Weighted clusters for the spin-1/2 ring-exchange model on a bond-depleted body-centred cubic lattice, J = (0.3, 0.2, 1, 0.8), K = −0.2

Spins 1/2 sit on an infinite body-centred cubic lattice with 1/8 of its bonds removed. Its 3D cell has four sites (A1, A2, B1, B2), and A2(0,1,0) is A2 shifted by (0,1,0) cells. Each cell's 14 bonds form four symmetry classes:
class 1, J₁ = 0.3: A1–A2(0,1,0), A1–A2(−1,1,0) (making chains)
class 2, J₂ = 0.2: B1–B2, B1–B2(−1,0,0) (making chains)
class 3, J₃ = 1: A1–A2, A1–A2(−1,0,0) (making chains)
class 4, J₄ = 0.8: A1–B1, A1–B1(−1,0,0), A1–B1(0,0,1), A1–B1(−1,0,1), A2–B2, A2–B2(−1,0,0), A2–B2(0,0,1), A2–B2(−1,0,1) (making sheets)
H = Σ J Sᵢ·Sⱼ + K Σ R counts each bond once, with K = −0.2 and ħ = 1. Each cell has a term R on the rings A1–B1(−1,0,1)–A1(0,0,1)–B1(0,0,1) and A2–B2(−1,0,1)–A2(0,0,1)–B2(0,0,1). It is the cyclic permutation of the four spins plus its inverse. Bound the ground-state energy per site, e.

Bounds are rounded outwards (lower ones down, upper ones up). Unless stated otherwise, gaps and percentages come from the printed numbers.

Let c₁, c₂, c₃, c₄ be the means of ⟨S·S⟩ over each class and r that of ⟨R⟩ over the rings. Then e = 0.15 c₁ + 0.1 c₂ + 0.5 c₃ + 1.6 c₄ − 0.1 r. One bond has S·S = −3/4, 1/4 at total spin 0, 1, with levels −0.225, 0.075 in class 1; −0.15, 0.05 in class 2; −0.75, 0.25 in class 3; −0.6, 0.2 in class 4. R lies between −2 and 2. Term by term, e ≥ −(1/2) × 0.225 − (1/2) × 0.15 − (1/2) × 0.75 − 2 × 0.6 − (1/2) × 0.4 = −1.9625.

Any state bounds e from above. These repeat a unit along the given cell vectors, perhaps with commuting or disjoint gates on top, so that interval arithmetic can evaluate them on the infinite lattice.
optimized unit | repeated by | e ≤
four unentangled spins | (1,0,0) (0,1,0) (0,0,1) | −0.5875 + 10⁻⁶
one 16-site cluster | (1,1,0) (1,−1,1) (1,−1,−1) | −0.6734
one 16-site cluster joined by four 4-site gates | (1,1,0) (1,−1,0) (0,0,2) | −0.7012

For Anderson's cluster bound, spread one cell's total couplings, 0.6 for c₁, 0.4 for c₂, 2 for c₃, 6.4 for c₄ and −0.4 for r, over the matching terms in a cluster, to make an operator W. Averaged over its symmetry copies, ⟨W⟩ = 4e in the ground state, so e ≥ λ/4 for its lowest eigenvalue λ. The weights can be tuned, and other terms added with weights that cancel over equivalent places, since neither changes that average. These are five of 38 clusters tried with tuned weights, each the best trade-off of bound and simplicity in its size range, except IV, picked as a weaker contrast:
I, a class-4 bond with eight of its twelve neighbours: A1, B1, A1(1,0,0), A2, A2(0,1,0), B2(−1,0,0), B1(−1,0,0), A1(0,0,−1), A2(−1,0,0), B1(0,0,1)
II, a class-4 bond with nine of its twelve neighbours and one further site: A1, B1, A1(1,0,0), A2, A2(0,1,0), B2(−1,0,0), B1(−1,0,0), A1(0,0,−1), A2(−1,0,0), B1(0,0,1), B1(−1,0,1), B2(−1,0,1)
III, A1 with its eight neighbours and four further sites: A1, A2, A2(−1,0,0), A2(0,1,0), A2(−1,1,0), B2(−1,0,0), B2(−1,0,1), B1, B1(−1,0,0), B1(0,0,1), B1(−1,0,1), A1(0,0,1), A1(0,0,−1)
IV, a class-4 square with nine of its 19 neighbours: A1, B1, A1(0,0,−1), B1(−1,0,0), B2(−1,0,0), A2, A2(−1,0,0), A2(0,0,−1), A2(−1,0,−1), A2(0,1,0), A2(−1,1,0), A2(0,1,−1), A2(−1,1,−1)
V, A1 with its eight neighbours and seven further sites: A1, A2(0,1,0), A2(−1,1,0), A1(0,1,0), A2, A2(−1,0,0), A1(1,0,0), A1(−1,0,0), B1, B1(−1,0,0), B1(0,0,1), B1(−1,0,1), B2(−1,0,0), B2(−1,0,1), A1(0,0,1), A1(0,0,−1)

The table has certified lower bounds on e, with the number of free weights in brackets. The gap is from a row's best bound to the best trial state's energy, relative to 0.6762, that state's depth below the infinite-temperature energy −0.025.
cluster | sites | bonds by class | equal weights | tuned weights | added pair terms | gap | seconds
I | 10 | 2+2+3+9 | −0.9948 | −0.8788 (12) | −0.8682 (22) | 25% | 0.4
II | 12 | 2+4+3+12 | −0.9574 | −0.8215 (17) | −0.8115 (42) | 16% | 4
III | 13 | 2+4+2+12 | −0.9351 | −0.8066 (2) | −0.8034 (6) | 15% | 0.7
IV | 13 | 4+2+4+8 | −0.9559 | −0.9091 (1) | −0.9037 (6) | 30% | 0.9
V | 16 | 4+4+6+16 | −0.9401 | −0.8003 (6) | −0.7943 (14) | 14% | 24
On V, tuned weights close 59% of the gap from −0.9401 and added pair terms 2.5%. The 12 sites of II beat the 13 of IV by 0.0922.

Number the sites of III from 1 to 13. Each row's terms share its weight evenly.
for | terms | equal weight | mean in a ground state of that W | tuned weight
c₁ | 1–4, 1–5 | 0.6 | −0.169 | 0.6
c₂ | 6–8, 6–9, 7–10, 7–11 | 0.4 | −0.200 | 0.4
c₃ | 1–2, 1–3 | 2 | −0.280 | 2
c₄ | 1–8, 1–9, 1–10, 1–11 | 32/15 | −0.295 | 6.5
c₄ | 2–6, 2–7, 3–6, 3–7 | 32/15 | −0.443 | 0.3
c₄ | 8–13, 9–13, 10–12, 11–12 | 32/15 | −0.499 | −0.4
r | 1–11–12–10, 13–9–1–8 | −0.4 | 0.903 | −0.4
Equal weights let c₄ be −0.499 on 8–13 but −0.295 on the equivalent 1–8. Tuning gives these two terms the weights −0.10 and 1.6, and both means become −0.351 in a mixture of the tuned W's lowest states. For total Sᶻ = 1/2, 3/2, 5/2, 7/2, 9/2, W's lowest levels are −3.2261, −3.2261, −3.2216, −3.1524, −2.9713, and no other sector goes below the least of them. With these rounded weights, interval Cholesky factorization proves W ≥ −3.2262, so e ≥ −0.8066.

That optimum still tells apart operators that the lattice makes equivalent. Added terms equalize the sets (a) and (b) in turn, each the best of up to four tried, using three of the four further free weights.
set | added terms | mean just before its turn | weight
(a) | S·S on 1–6, 1–7 | 0.228 | −1.1
(a) | S·S on 2–8, 2–10, 3–9, 3–11 | 0.237 | 1.4
(a) | S·S on 6–13, 7–12 | 0.235 | −0.3
(b) | S·S on 6–7 | 0.246 | 0.4
(b) | S·S on 8–10, 9–11 | 0.233 | −0.4
The seven earlier weights are now 0.6, 0.4, 2, 6.4, 0.5, −0.5, −0.4. With this rounding, W ≥ −3.2137, so e ≥ −0.8035, a gain of 0.0031. With unrounded weights, the two steps bring 79% and 21% of the gain. The table's −0.8034 comes from a separate certificate, with all six free weights tuned to seven decimals.

The best lower bound is the table's entry for V with added pair terms, whose certificate isn't printed. So −0.7943 ≤ e ≤ −0.7012, which is 0.1137 to 0.2068 below the unentangled state's −0.5875. Diagonalizing 20 sites with periods (2,0,−1) (1,−1,1) (0,1,1) gives an uncertified −0.7653.
uncertified mean | optimum of cluster V | best trial state | difference × coefficient in e
c₁ | −0.1963 | −0.1834 | 0.0019
c₂ | −0.3105 | −0.2277 | 0.0083
c₃ | −0.2716 | −0.2894 | −0.0089
c₄ | −0.3416 | −0.3055 | 0.0578
r | 0.5143 | 0.1741 | 0.0340
The last column adds up to 0.0931, which is cluster V's gap.

Retuning cluster III, without added terms, at other values of K gives these bounds, beside some of its uncertified means:
K | e ≥ | r
−0.8 | −1.0873 | 1.22
−0.6 | −0.9737 | 1.05
−0.4 | −0.8780 | 0.85
0 | −0.7663 | 0.22
0.2 | −0.7685 | −0.30
0.6 | −0.9335 | −1.19
Used as a trial state at another K, the original ground state has energy e + (0.5 r)(K + 0.2), which can't be below that row's bound. Since e ≤ −0.7012, K = 0.2 gives r ≥ (−0.7685 + 0.7012)/0.2 ≥ −0.337 and K = −0.8 gives r ≤ (−1.0873 + 0.7012)/(−0.3) ≤ 1.287.